Whole electrons as constraints: CCl as its bond stretches, (11e, 8o)

The bond length is set to r = 1.66, 3.3, 4.2 and 5.3 Å. At each point H is the Coulomb Hamiltonian of 11 electrons in the 8 active orbitals of a ²B₁ CASSCF/cc-pVTZ solution, with 6 inner orbitals (4 a₁, 1 b₁, 1 b₂) kept full. This finite model is defined by its integrals in double precision, and its lower bounds say nothing about the continuum.

The active orbitals are rotated to diagonalize their Löwdin population on one side of the bond, A (C), assigned to A if that exceeds ½, and made natural within each side. At 5.3 Å, A has orbitals 1, 2, 3 and 4 of these (C2v labels):
1 (a₁): C 2sσ
2 (b₁): C 2pπ
3 (a₁): C 2pσ
4 (b₂): C 2pπ
5 (b₁): Cl 3pπ
6 (a₁): Cl 3sσ
7 (b₂): Cl 3pπ
8 (a₁): Cl 3pσ

E(r) is H's lowest doublet eigenvalue, in millihartree (mEh) from −497.309 hartree, and the stretching energy is E(5.3 Å) − E(1.66 Å). Do the density-matrix lower bounds share out fractions of an electron, and what does it buy to forbid that?

Energy bounds are rounded outwards (lower ones down, upper ones up). The gaps and percentages that follow come from the printed numbers, and are rounded up where marked ≤.

⟨H⟩ is linear in the one- and two-electron density matrices (the moments), so its minimum under conditions that every state obeys is a lower bound, here certified in interval arithmetic. The minimizing moments are called the optimum. With annihilators a, occupations n = a†a and their total N, ⟨B†B⟩ ≥ 0 for any linear combination B of monomials aa (D), a†a† (Q) or a†a (G). For aaa (T1) or a†aa (T2), the three-electron terms cancel in ⟨B†B + BB†⟩ ≥ 0. With S_z = S = 1/2, the sum rules are ⟨X(N↑ − 6)⟩ = ⟨X(N↓ − 5)⟩ = ⟨XS₊⟩ = 0 for X = 1 or a†a.

A count K, meaning a sum of occupations with integer coefficients, has integer eigenvalues, so ⟨(K − j)(K − j − 1)⟩ ≥ 0 for every whole j. This cut is linear in the moments. It says that if ⟨K⟩ has the fractional part f, then K's variance is at least f(1 − f), where G only asks for 0.

Full CI gives a numerically exact trial state Ψ, and a stretching energy of 123.249 mEh. Each lower bound below is followed by its gap to the trial energy, as a share of that. N_A counts the active electrons on A, and is listed by its mean and variance (rounded and uncertified).
r | E ≤ | N_A in Ψ | E ≥ by DQG | its N_A | E ≥ by DQG+T1+T2 | its N_A
1.66 Å | −0.020 | 4.302, 0.557 | −5.01 (4.0%) | 4.310, 0.543 | −0.231 (0.17%) | 4.303, 0.555
3.3 Å | 119.175 | 3.980, 0.032 | 113.62 (4.5%) | 3.981, 0.030 | 119.162 (0.011%) | 3.980, 0.032
4.2 Å | 122.848 | 3.999, 0.002 | 117.39 (4.4%) | 3.999, 0.002 | 122.847 (≤ 0.00082%) | 3.999, 0.002
5.3 Å | 123.229 | 4.000, 0.000 | 117.78 (4.4%) | 4.000, 0.000 | 123.228 (≤ 0.00082%) | 4.000, 0.000
At 5.3 Å neither optimum clearly breaks the cut for N_A, but other counts can still be too sharp.

At 5.3 Å, Ψ has the leading weights |21102221⟩ 0.977, |01122221⟩ 0.023 (digits are occupations), and the mean occupations 1.95, 1.00, 1.00, 0.05, 2.00, 2.00, 2.00, 1.00. The DQG optimum has 1.93, 0.99, 1.00, 0.08, 2.00, 2.00, 2.00, 1.00. A search over coefficients 0 and ±1 now adds, at first one at a time, cuts that are violated by over 0.001 (n with no arrow counts both spins). Each line describes the optimum under the cuts above it, only the first few are shown, and a sum marked ≈ was taken before rounding. From DQG, each line's cut is the best of up to six tried.

From DQG, where E ≥ 117.78:
K = n₁↑ + n₄↓ − n₈↓ has the mean 0.967 + 0.032 − 0.692 ≈ 0.307 and, from its terms' variances and covariances, the variance 0.032 + 0.031 + 0.213 + 2(−0.031 − 0.022 + 0.003) ≈ 0.176, below 0.307×0.693 = 0.213 (in Ψ, 0.333 and 0.222). Imposing ⟨K(K − 1)⟩ ≥ 0 gives E ≥ 118.64, with 16% of the gap closed.
K = n₁↑ + n₂↓ + n₃↓ + n₄↓ has the mean 1.316 and the variance 0.180, below 0.316×0.684 = 0.216 (in Ψ, 1.333 and 0.222). Imposing ⟨(K − 1)(K − 2)⟩ ≥ 0 gives E ≥ 119.77, with 37% of the gap closed so far.

At 3.3 Å, the orbitals are 1 [C 2sσ, a₁], 2 [C 2pπ, b₁], 3 [C 2pσ, a₁], 4 [C 2pπ, b₂], 5 [Cl 3pπ, b₁], 6 [Cl 3sσ, a₁], 7 [Cl 3pπ, b₂] and 8 [Cl 3pσ, a₁], with the first 4 on A. Ψ has the leading weights |21102221⟩ 0.941, |21002222⟩ 0.024, |01122221⟩ 0.022, |21012212⟩ 0.0044, and the mean occupations 1.95, 1.00, 0.98, 0.05, 2.00, 2.00, 1.99, 1.03. The DQG optimum has 1.93, 0.99, 0.97, 0.09, 2.00, 2.00, 1.99, 1.03.

From DQG, where E ≥ 113.62:
K = n₁↓ + n₇↓ + n₈↓ − n₁↑ has the mean 0.963 + 0.996 + 0.698 − 0.967 ≈ 1.690 and, from its terms' variances and covariances, the variance 0.036 + 0.004 + 0.211 + 0.032 + 2(0.000 + 0.003 − 0.031 − 0.001 − 0.001 − 0.021) ≈ 0.182, below 0.690×0.310 = 0.214 (in Ψ, 1.669 and 0.223). Imposing ⟨(K − 1)(K − 2)⟩ ≥ 0 gives E ≥ 114.66, with 19% of the gap closed.
K = n₁↑ + n₇↓ + n₈↑ − n₁↓ has the mean 1.351 and the variance 0.217, below 0.351×0.649 = 0.228 (in Ψ, 1.354 and 0.230). Imposing ⟨(K − 1)(K − 2)⟩ ≥ 0 gives E ≥ 114.77, with 21% of the gap closed so far.
K = n₂↓ + n₃↓ + n₈↓ has the mean 1.0125 and the variance 0.0068, below 0.0125×0.9875 = 0.0123 (in Ψ, 1.0022 and 0.0024). Imposing ⟨(K − 1)(K − 2)⟩ ≥ 0 gives E ≥ 114.81, with 21% of the gap closed so far.
K = n₂ + n₄↑ has the mean 1.051 and the variance 0.039, below 0.051×0.949 = 0.048 (in Ψ, 1.027 and 0.027). Imposing ⟨(K − 1)(K − 2)⟩ ≥ 0 gives E ≥ 114.84, with 22% of the gap closed so far.
K = n₁↓ + n₅↓ + n₇↓ + n₈↓ − n₁↑ has the mean 2.6892 and the variance 0.2105, below 0.6892×0.3108 = 0.2142 (in Ψ, 2.6689 and 0.2230). Imposing ⟨(K − 2)(K − 3)⟩ ≥ 0 gives E ≥ 114.88, with 23% of the gap closed so far.

The lower bounds after up to 13 such cuts each (at most 12 a round), with the share of each gap that the cut for N_A alone closes, and that all of them close (– if the search found none violated by over 0.001 at the start, or there was no gap):
r | DQG and cuts | N_A alone | all cuts | DQG+T1+T2 and cuts | N_A alone | all cuts
1.66 Å | −4.96 (4.0%) | – | 1.0% | −0.231 (0.17%) | – | –
3.3 Å | 114.89 (3.5%) | – | 23% | 119.162 (0.011%) | – | –
4.2 Å | 117.41 (4.4%) | – | 0.4% | 122.847 (≤ 0.00082%) | – | –
5.3 Å | 119.77 (2.8%) | – | 37% | 123.228 (≤ 0.00082%) | – | –

At 5.3 Å, DQG with cuts (30 s, the whole search included) is still looser than DQG+T1+T2 without (13 s). In this orbital space the stretching energy is at least 117.78 − (−0.020) = 117.8 mEh by DQG, and at least 123.228 − (−0.020) = 123.248 by DQG+T1+T2.